Masses 1 and 2 with charges 1 and 1 in a 2D trap, at coupling 0.2

In the 2D continuum (ħ = 1), with no exchange symmetry imposed,
H = p₁²/2 + p₂²/4 + r₁²/2 + r₂²/2 + 0.2/r₁₂.
Bound the lowest energy E.

Final and intermediate bounds are rounded outwards (lower ones down, upper ones up), with their coefficients rounded in the safe direction. Gaps come from the printed bounds.

1. No repulsion. Dropping the positive repulsion leaves independent oscillators, so E ≥ (1 + √2/2) ≥ 1.7071.

2. Tangents. By convexity in r², g/r ≥ 3g/(2d) − gr²/(2d³):
d = 1.4: 0.2/r₁₂ ≥ 0.21428 − 0.073r₁₂²/2
The potential is then at least 0.21428 + Σ Kᵢⱼrᵢ·rⱼ/2, with K = [0.927, 0.073; 0.073, 0.927].

3. A sum of squares. For symmetric B and the mass matrix M, Σ ‖(∇ⱼ + (Br)ⱼ)ψ‖²/(2mⱼ) ≥ 0 says that the kinetic energy plus r·BM⁻¹Br/2 is at least Σ Bᵢᵢ/mᵢ. B = [0.95, 0.04; 0.04, 1.35] leaves
K − BM⁻¹B = [0.0237, 0.008; 0.008, 0.01415],
which is diagonally dominant, hence nonnegative. Dropping it, E ≥ 0.21428 + (0.95 + 1.35/2) ≥ 1.8392.

4. A Gaussian trial state. In exp(−r·Cr/20), ⟨pᵢ²⟩ = Cᵢᵢ/10, and each Cartesian component has the covariance 5C⁻¹. A component of rᵢⱼ has the variance σ² = 5(C⁻¹ᵢᵢ + C⁻¹ⱼⱼ − 2C⁻¹ᵢⱼ), and ⟨1/rᵢⱼ⟩ = √(π/2)/σ. Take C = [9, 1; 1, 13], whose leading minors are 9, 116, with C⁻¹ = [13, −1; −1, 9]/116.
Kinetic energy: 0.05(9 + 13/2) = 0.775
Trap: 5(13 + 9)/116 ≤ 0.94828
Repulsion: √(11.6π)·(0.2/√24) ≤ 0.24645
So E ≤ 0.775 + 0.94828 + 0.24645 ≤ 1.9698.

Result: 1.8392 ≤ E ≤ 1.9698. The gap is 49.7% of the trial energy's rise above step 1, 0.2627.

Second case. With no exchange symmetry imposed,
H = p₁²/2 + p₂²/4 + r₁²/2 + r₂²/2 + 0.5/r₁₂.

1. No repulsion. As in the last case.

2. Tangents. By convexity in r², g/r ≥ 3g/(2d) − gr²/(2d³):
d = 1.4: 0.5/r₁₂ ≥ 0.53571 − 0.183r₁₂²/2
The potential is then at least 0.53571 + Σ Kᵢⱼrᵢ·rⱼ/2, with K = [0.817, 0.183; 0.183, 0.817].

3. A sum of squares. B = [0.89, 0.12; 0.12, 1.26] leaves
K − BM⁻¹B = [0.0177, 0.0006; 0.0006, 0.0088],
which is diagonally dominant, hence nonnegative. Dropping it, E ≥ 0.53571 + (0.89 + 1.26/2) ≥ 2.0557.

4. A Gaussian trial state. Take C = [9, 2; 2, 12], whose leading minors are 9, 104, with C⁻¹ = [12, −2; −2, 9]/104.
Kinetic energy: 0.05(9 + 12/2) = 0.75
Trap: 5(12 + 9)/104 ≤ 1.00962
Repulsion: √(10.4π)·(0.5/√25) ≤ 0.57160
So E ≤ 0.75 + 1.00962 + 0.57160 ≤ 2.3313.

Result: 2.0557 ≤ E ≤ 2.3313. The gap is 44.2% of the trial energy's rise above step 1, 0.6242.

Third case. With no exchange symmetry imposed,
H = p₁²/2 + p₂²/4 + r₁²/2 + r₂²/2 + 1/r₁₂.

1. No repulsion. Dropping the positive repulsion leaves independent oscillators, so E ≥ (1 + √2/2) ≥ 1.707.

2. Tangents. By convexity in r², g/r ≥ 3g/(2d) − gr²/(2d³):
d = 1.6: 1/r₁₂ ≥ 0.9375 − 0.245r₁₂²/2
The potential is then at least 0.9375 + Σ Kᵢⱼrᵢ·rⱼ/2, with K = [0.755, 0.245; 0.245, 0.755].

3. A sum of squares. B = [0.85, 0.17; 0.17, 1.2] leaves
K − BM⁻¹B = [0.01805, −0.0015; −0.0015, 0.0061],
which is diagonally dominant, hence nonnegative. Dropping it, E ≥ 0.9375 + (0.85 + 1.2/2) ≥ 2.387.

4. A Gaussian trial state. Take C = [8, 3; 3, 11], whose leading minors are 8, 79, with C⁻¹ = [11, −3; −3, 8]/79.
Kinetic energy: 0.05(8 + 11/2) = 0.675
Trap: 5(11 + 8)/79 ≤ 1.2026
Repulsion: √(7.9π)·(1/√25) ≤ 0.9964
So E ≤ 0.675 + 1.2026 + 0.9964 = 2.874.

Result: 2.387 ≤ E ≤ 2.874. The gap is 41.7% of the trial energy's rise above step 1, 1.167.